Bottom of the lowest band, from local energies, in a rectangular lattice with plane group pg

A particle in the infinite continuum has H = −∇² + V, where

V = −0.3 C₁ + 0.4 C₂ + 0.2 C₃
C₁ = sin x sin y
C₂ = sin x cos y
C₃ = sin 2x sin y

The coordinates are the phases bᵢ·r of the cell's reciprocal basis, so ∇² = ∂x² + 1.5∂y², with energies in units of ħ²b₁²/2m. Reciprocal vectors G = (h, j) have integer entries, and |G|² = h² + 1.5j². Bound the least energy E₀, which is measured from V's mean.

Bounds are rounded outwards (lower ones down, upper ones up). Percentages come from the printed numbers.

Term by term V ≥ −(0.3×1 + 0.4×1 + 0.2×1) = −0.9, and subdividing the cell proves V ≥ v = −0.559. To improve on E₀ ≥ −0.559, write H = (∇ + ∇S)†·(∇ + ∇S) + ε, with S real and periodic. Here ε = V + ∇²S − |∇S|² is the local energy of exp(−S). The first term is nonnegative and annihilates exp(−S), so min ε ≤ E₀ ≤ max ε (Barta).

Build S from C₁, C₂ and C₃. Each symmetrized wave C below has −∇²C = tC, so its coefficient in ∇Cᵢ·∇Cⱼ is that in CᵢCⱼ times (tᵢ + tⱼ − t)/2.

wave | t | size at most
C₁ | 2.5 | 1
C₂ | 2.5 | 1
C₃ | 5.5 | 1
C₄ = cos x | 1 | 1
C₅ = cos 2x | 4 | 1
C₆ = cos 2y | 6 | 1
C₇ = sin 2y | 6 | 1
C₈ = cos x cos 2y | 7 | 1
C₉ = cos x sin 2y | 7 | 1
C₁₀ = cos 3x | 9 | 1
C₁₁ = cos 2x cos 2y | 10 | 1
C₁₂ = cos 2x sin 2y | 10 | 1
C₁₃ = cos 3x cos 2y | 15 | 1
C₁₄ = cos 3x sin 2y | 15 | 1
C₁₅ = cos 4x | 16 | 1
C₁₆ = cos 4x cos 2y | 22 | 1

C₁² = 1/4 − (1/4) C₅ − (1/4) C₆ + (1/4) C₁₁, so |∇C₁|² = 5/8 − (1/8) C₅ + (1/8) C₆ − (5/8) C₁₁
C₁C₂ = (1/4) C₇ − (1/4) C₁₂, so ∇C₁·∇C₂ = −(1/8) C₇ + (5/8) C₁₂
C₁C₃ = (1/4) C₄ − (1/4) C₈ − (1/4) C₁₀ + (1/4) C₁₃, so ∇C₁·∇C₃ = (7/8) C₄ − (1/8) C₈ + (1/8) C₁₀ − (7/8) C₁₃
C₂² = 1/4 − (1/4) C₅ + (1/4) C₆ − (1/4) C₁₁, so |∇C₂|² = 5/8 − (1/8) C₅ − (1/8) C₆ + (5/8) C₁₁
C₂C₃ = (1/4) C₉ − (1/4) C₁₄, so ∇C₂·∇C₃ = (1/8) C₉ + (7/8) C₁₄
C₃² = 1/4 − (1/4) C₆ − (1/4) C₁₅ + (1/4) C₁₆, so |∇C₃|² = 11/8 − (5/8) C₆ + (5/8) C₁₅ − (11/8) C₁₆

For S = s₁C₁ + s₂C₂ + s₃C₃, ε has mean −0.625 s₁² − 0.625 s₂² − 1.375 s₃², and its terms include C₁ times −0.3 − 2.5 s₁, C₂ times 0.4 − 2.5 s₂ and C₃ times 0.2 − 5.5 s₃.

The coefficients −0.12, 0.16 and 2/55 would make ∇²S cancel V. Tuned for a term-by-term estimate, S = −0.12 C₁ + 0.16 C₂ + 0.036 C₃ gives
ε = −0.026782 + 0.002 C₃ + 0.00756 C₄ + 0.005 C₅ + 0.00221 C₆ − 0.0048 C₇ − 0.00108 C₈ − 0.00144 C₉ + 0.00108 C₁₀ − 0.007 C₁₁ + 0.024 C₁₂ − 0.00756 C₁₃ − 0.01008 C₁₄ − 0.00081 C₁₅ + 0.001782 C₁₆.
The waves add up to at most 0.07641 in size, so E₀ ≥ −0.1032.

Subdivision proves −0.0663 ≤ ε ≤ 0.001 everywhere.

Since min ε is concave in S, it can be maximized numerically, and then proved by subdivision. The listed waves join S in order of their terms' sizes in the last ε above. The shortfall is measured from the upper end of −0.026739 ≤ E₀ ≤ −0.026738, which Ritz's method and a Schur complement give in 427 fully symmetric functions (the ground state is positive, so it has that symmetry).

waves in S | rounded coefficients of C₁, C₂, C₃ | E₀ ≥ | relative shortfall | time
C₁, C₂ and C₃ | −0.11, 0.15, 0.035 | −0.0625 | 134% | 55 ms
+ C₁₂, C₁₄ | −0.12, 0.16, 0.035 | −0.0442 | 65% | 64 ms
+ C₄, C₁₁, C₁₃ | −0.12, 0.16, 0.036 | −0.0345 | 29% | 53 ms
+ C₅, C₆, C₇, C₈, C₉, C₁₀, C₁₅, C₁₆ | −0.12, 0.16, 0.036 | −0.0286 | 7.0% | 0.1 s
+ 16 more from the previous row's ε | −0.12, 0.16, 0.036 | −0.02727 | 2.0% | 0.2 s

Add one wave to C₁, C₂ and C₃ and optimize again, for six of the 13 others. C₄ with a rounded coefficient of 0.018 gives E₀ ≥ −0.0609 (removing 4.5% of the shortfall), C₅ with 0.00042 gives −0.0614 (3.1%), C₁₂ with 0.0025 gives −0.0444 (51%) and C₁₄ with −0.00056 gives −0.0603 (6.2%). C₁₁ and C₁₃ each remove little or nothing.

Second-order perturbation theory gives −0.3²×(1/4)/2.5 − 0.4²×(1/4)/2.5 − 0.2²×(1/4)/5.5 ≈ −0.026818, which is provably too low, by about 0.30% of |E₀|.